Energy bounds for the spin-1 Heisenberg–XX chain with correlated random bonds

An infinite chain has spins Sₙ of length 1 (ħ = 1). A bond of type A adds Sₙ·Sₙ₊₁ to H, and one of type B adds 0.5 (SˣₙSˣₙ₊₁ + SʸₙSʸₙ₊₁). Each site adds 0.5 (Sᶻₙ)². The letters form a Markov chain: A follows A with probability 1/2, and follows B with probability 1/4. Bound the ground-state energy per site, e.

Bounds are rounded outwards (lower ones down, upper ones up). Gaps and percentages come from the printed numbers.

A and B have frequencies 1/3 and 2/3. Share each term equally among the windows of three spins that hold it. H is the sum of the windows' operators, so e is at least the mean of their lowest levels.

bonds | frequency | operator | lowest level
AA | 1/6 | 0.5 S₁·S₂ + 0.5 S₂·S₃ + (1/6) (Sᶻ₁)² + (1/6) (Sᶻ₂)² + (1/6) (Sᶻ₃)² | −1.2678
AB | 1/6 | 0.5 S₁·S₂ + 0.25 (Sˣ₂Sˣ₃ + Sʸ₂Sʸ₃) + (1/6) (Sᶻ₁)² + (1/6) (Sᶻ₂)² + (1/6) (Sᶻ₃)² | −0.9155
BA | 1/6 | 0.25 (Sˣ₁Sˣ₂ + Sʸ₁Sʸ₂) + 0.5 S₂·S₃ + (1/6) (Sᶻ₁)² + (1/6) (Sᶻ₂)² + (1/6) (Sᶻ₃)² | −0.9155
BB | 1/2 | 0.25 (Sˣ₁Sˣ₂ + Sʸ₁Sʸ₂) + 0.25 (Sˣ₂Sˣ₃ + Sʸ₂Sʸ₃) + (1/6) (Sᶻ₁)² + (1/6) (Sᶻ₂)² + (1/6) (Sᶻ₃)² | −0.4230

So e ≥ −0.7280.

From above, cut the chain into blocks in symmetrized ground states, so that cut bonds average to zero. For example, open blocks have ground energies −1.414 for A, −0.366 for B, −3.485 for AAA, −2.629 for AAB, −2.969 for ABA, −1.989 for ABB, −1.895 for BAB and −1.053 for BBB. Cuts chosen from left to right, each after seeing the bonds of the longest allowed block and the next bond, give e ≤ −0.401 for blocks of up to 2 spins, −0.515 for 4, −0.552 for 6 and −0.568 for 8.

In the optimized lower bounds below, each window may pass to the next any operator on their common spins, which can beat the shares printed above. A gap is the distance to −0.568, as a fraction of that bound's depth below the infinite-temperature energy of 1/3.

spins | words | equal shares | gap | optimized | gap | time
3 | 4 | −0.7280 | 18% | −0.697 | 14% | 0.3 s
4 | 8 | −0.695 | 14% | −0.657 | 9.9% | 2 s

Hence −0.657 ≤ e ≤ −0.568. The lower bound comes from the optimized windows of four spins in this table, by a separate certificate that is not printed. As an uncertified estimate, a matrix-product state on a typical sample of 1500 bonds has −0.610 per site, which suggests that roughly 47% of this gap is the upper bound's.